12 repelling beads joined by 11 springs into a tree

Classical beads a to l move in three dimensions. Each of the springs ab, bc, bk, bl, cd, de, ef, eg, eh, ei, ej has the energy r²/2, and each of the 66 pairs of beads adds −ln r, r being their distance. Springs can cross. Enclose the lowest energy E₀.

Bounds are rounded outwards (lower ones down, upper ones up), the best c down, and energies in other dimensions up. Unless stated otherwise, gaps come from the printed bounds, and shares of the gap are rounded so that they add up.

For any w > 0, −ln r ≥ m(w) − wr²/2 with m = (1 + ln w)/2, and equality at w = 1/r². Giving each pair a weight w leaves Σ m(w) plus a quadratic form in the positions, with the matrix Ω = L − L(w), where L is the springs' graph Laplacian and L(w) that of the weights. So Ω ⪰ 0 proves E₀ ≥ Σ m(w).

Equal weights. The degrees are 1, 4, 2, 2, 6, 1, 1, 1, 1, 1, 1, 1, and det(λ − L) = λ(λ − 1)⁷(λ⁴ − 15λ³ + 71λ² − 107λ + 12). Its lowest nonzero root, 0.1217, must cover the eigenvalue 12w of L(w), so w = 0.01014 (rounded down) and E₀ ≥ −118.52.

Paths. There are 11, 23, 9, 8, 15 pairs at graph distances D = 1, 2, 3, 4, 5. Try w = c/D². By Cauchy–Schwarz a pair's r² is at most D times the sum of r² along a shortest path, so it loads each spring there by c/D, shared equally among such paths. The loads, divided by c, are
de: 1 + 6/2 + 6/3 + 8/4 + 15/5 = 11
cd: 1 + 2/2 + 9/3 + 8/4 + 15/5 = 10
bc: 1 + 4/2 + 4/3 + 8/4 + 15/5 = 9.3333
ef eg eh ei ej: 1 + 5/2 + 1/3 + 1/4 + 3/5 = 4.6833
ab bk bl: 1 + 3/2 + 1/3 + 1/4 + 5/5 = 4.0833
Loads up to 1 keep Ω ⪰ 0, so c ≈ 0.09091. The unrounded c gives m ≈ −0.6989, −1.3921, −1.7976, −2.0852, −2.3084 and E₀ ≥ −107.20. Testing Ω directly allows c = 0.1291, for −95.62.

Free weights. E is convex in the Gram matrix of the beads, so its minimum in 11 dimensions is easy to find, and its unrounded distances give the best w, here rounded down.
pairs | D | r | w | m | r in 3D
ab bk bl | 1 | 1.760 | 0.322 | −0.0666 | 1.76
bc | 1 | 3.346 | 0.0893 | −0.7079 | 3.35
cd | 1 | 3.450 | 0.084 | −0.7385 | 3.46
de | 1 | 3.843 | 0.0677 | −0.8463 | 3.86
ef eg eh ei ej | 1 | 1.941 | 0.265 | −0.1640 | 1.88–2.13
ac ck cl | 2 | 4.705 | 0.0451 | −1.0494 | 4.71
ak al kl | 2 | 2.275 | 0.193 | −0.3225 | 2.27
bd | 2 | 6.796 | 0.0216 | −1.4175 | 6.80
ce | 2 | 7.292 | 0.0188 | −1.4869 | 7.32
df dg dh di dj | 2 | 5.002 | 0.0399 | −1.1107 | 4.73–5.99
fg fh fi fj gh gi gj hi hj ij | 2 | 2.764 | 0.13 | −0.5201 | 2.43–3.61
ad dk dl | 3 | 8.075 | 0.0153 | −1.5900 | 8.08
be | 3 | 10.639 | 0.00883 | −1.8648 | 10.67
cf cg ch ci cj | 3 | 8.322 | 0.0144 | −1.6203 | 8.03–9.45
ae ek el | 4 | 11.883 | 0.00708 | −1.9752 | 11.91
bf bg bh bi bj | 4 | 11.615 | 0.00741 | −1.9525 | 11.32–12.80
af ag ah ai aj fk fl gk gl hk hl ik il jk jl | 5 | 12.842 | 0.00606 | −2.0530 | 12.36–14.03
Ω has the diagonal 0.194, 2.877, 1.601, 1.581, 4.558, 0.135, 0.135, 0.135, 0.135, 0.135, 0.194, 0.194, and exact elimination finds only the positive pivots 0.194, 0.510, 0.478, 0.202, 1.17, 0.004, 0.004, 0.003, 0.003, 0.0003, 0.0006. So E₀ ≥ −82.31. Weights of 14 digits (0.01 s) give −82.24, and with the best of 150 descents in 3D,
−82.24 ≤ E₀ ≤ −81.84.

Relative to the spring energy, which the virial theorem fixes at 33, the gap is 111% with equal weights, 77% with paths, 42% with the best c and 1.2% with free weights. The relaxed optimum spans 7 dimensions (numerically), with Σx² = 369, 3.82, 3.82, 3.82, 3.82, 2.59, 2.59 along its principal axes. The trial has Σx² = 372, 9.11, 9.11. Of the gap, from unrounded values, 0.1% is the quadratic form Ω, and the tangents lose 99.9%, led by the rows of fg (66.1%), df (12.7%) and af (8.4%). The best energies found in 1D (−75.11) and in 2D (−80.72) obey the same bound.